Bounds on the spin states of a dimer of e_g ions with four electrons

The cluster has four orbitals and four electrons, with model parameters in eV:
- ions A and B: orbitals z² and x²−y² at ε = 0, with x²−y² raised by 0.5; U = 2, J = 0.3
Each atom has Σ εᵢnᵢ + U Σ nᵢ↑nᵢ↓, plus Kanamori's (U − 5J/2)nᵢnⱼ − 2J Sᵢ·Sⱼ + J(c†ᵢ↑c†ᵢ↓cⱼ↓cⱼ↑ + h.c.) for each pair of its orbitals. The hopping −t Σσ (c†ᵢσ cⱼσ + h.c.) has t = 0.8 for A(z²)–B(z²); t = 0.2 for A(x²−y²)–B(x²−y²).

E(S) is this finite model's lowest energy with total spin S, measured from 3.2 eV, the rounded minimum without hopping. Which spin is lowest, and how much of the Hilbert space does a proof need?

Bounds are rounded outwards (lower ones down, upper ones up, after a tiny safety margin that can shift even round values). Differences and percentages come from the printed numbers.

Write n(s) for an atom with n electrons and spin s. The atomic multiplets used below are
- A and B: 0(0) at 0; 1(1/2) at 0 and 0.5; 2(1) at 1.6; 2(0) at 1.917, 2.2 and 3.083; 3(1/2) at 5 and 5.5; 4(0) at 10

Sort the states of spin S into classes by the multiplet on each atom, merging classes that differ by a symmetry of the bond pattern. If a state's parts have lengths xₖ, then ⟨H⟩ ≥ Σ fₖxₖ² − 2Σ τₖₗxₖxₗ, where fₖ is class k's atomic energy and τₖₗ, for l < k, is the norm of the hopping between two classes. So this comparison matrix's lowest eigenvalue bounds E(S) from below. H also conserves the parity of the electron count in each of {A(z²), B(z²)} and {A(x²−y²), B(x²−y²)}, so each parity sector can have its own matrix, and E(S) is at least the least of their bounds. Numerically a lowest state lies in (even, even) for S = 0, 1 and 2. There the matrix has eight classes for S = 0, four classes for S = 1 and one class for S = 2.

class | A B | f | τ to earlier rows, S = 0 | τ to earlier rows, S = 1 | τ to earlier rows, S = 2 | x² at the bound, S = 0 | true weight
1 | 2(1) 2(1) | 0 | – | – | – | 0.705 | 0.715
2 | 2(1) 2(0) | 0.6 | no such state | – | no such state | – | –
3 | 2(0) 2(0) | 0.634 | – | no such state | no such state | 0.007 | 0.007
4 | 2(0) 2(0) | 1.2 | – | no such state | no such state | 0.038 | 0.038
5 | 2(0) 2(0) | 1.8 | – | no such state | no such state | 0.016 | 0.011
6 | 3(1/2) 1(1/2) | 5 + 0.5 − 3.2 = 2.3 | 1.39 to 1, 0.103 to 3, 0.800 to 4, 0.283 to 5 | 1.13 to 1, 1.13 to 2 | no such state | 0.197 | 0.197
7 | 3(1/2) 1(1/2) | 5.5 − 3.2 = 2.3 | 0.346 to 1, 0.412 to 3, 0.200 to 4, 1.13 to 5 | 0.283 to 1, 0.283 to 2 | no such state | 0.034 | 0.029
8 | 2(0) 2(0) | 2.966 | 0.103 to 6, 0.412 to 7 | no such state | no such state | 0.001 | 0.0009
9 | 4(0) 0(0) | 6.8 | 0.283 to 6, 1.13 to 7 | no such state | no such state | 0.002 | 0.002

With their entries unrounded, the matrices' lowest eigenvalues are at least −0.8087, −0.6977 and −0.0001. Next, keep all states below a cut in f. Alone they give an upper bound. Keeping their coupling to the rest, whose own block is replaced by floors from its comparison matrix, gives a lower bound. For S = 0 the cuts keep 4 and 18 of 20 states. The last row is a verified diagonalization, and the others took 0.08 s in all.

method | E(0) | E(1) | E(2)
classes by charge alone | ≥ −1.144 | ≥ −0.936 | ≥ −0.001
classes by multiplet | ≥ −0.809 | ≥ −0.698 | ≥ −0.001
classes by multiplet and parity | ≥ −0.809 | ≥ −0.698 | ≥ −0.001
cut at 1 eV | [−0.809, 0.001] | [−0.663, 0.001] | [−0.001, 0.001]
cut at 3 eV | [−0.798, −0.785] | [−0.663, −0.662] | [−0.001, 0.001]
all states | [−0.7979, −0.7978] | [−0.6630, −0.6629] | [−0.0001, 0.0001]

For S = 0 the multiplet bound in the sector shown misses the last row's upper end by 0.0109 eV, or 1.4% of |E(0)|, which measures the gain from hopping. Making the true state's couplings between classes all negative changes nothing, so the slack comes from its parts not attaining the norms and floors. The ground state is a singlet, and the triplet is 134.8 to 135.0 meV higher. Given its upper bound, the rows down to classes by multiplet already exclude the other spins shown. Successive intervals from S = 0 are in the ratio 1 : 4.91, where a Heisenberg coupling gives 1 : 2 and pure double exchange gives equal ones.

With every hopping scaled, the bound by multiplet and parity and a numerical eigenvector give these brackets.

factor | E(0) | E(1) | E(2) | width/|E(0)|
0.25 | [−0.05535, −0.05527] | [−0.03855, −0.03806] | [−0.00001, 0.00001] | 0.14%
0.5 | [−0.21887, −0.21787] | [−0.1679, −0.1619] | [−0.00001, 0.00001] | 0.46%
1.5 | [−1.602, −1.569] | [−1.405, −1.340] | [−0.00001, 0.00001] | 2.1%
2 | [−2.487, −2.426] | [−2.171, −2.078] | [−0.00001, 0.00001] | 2.5%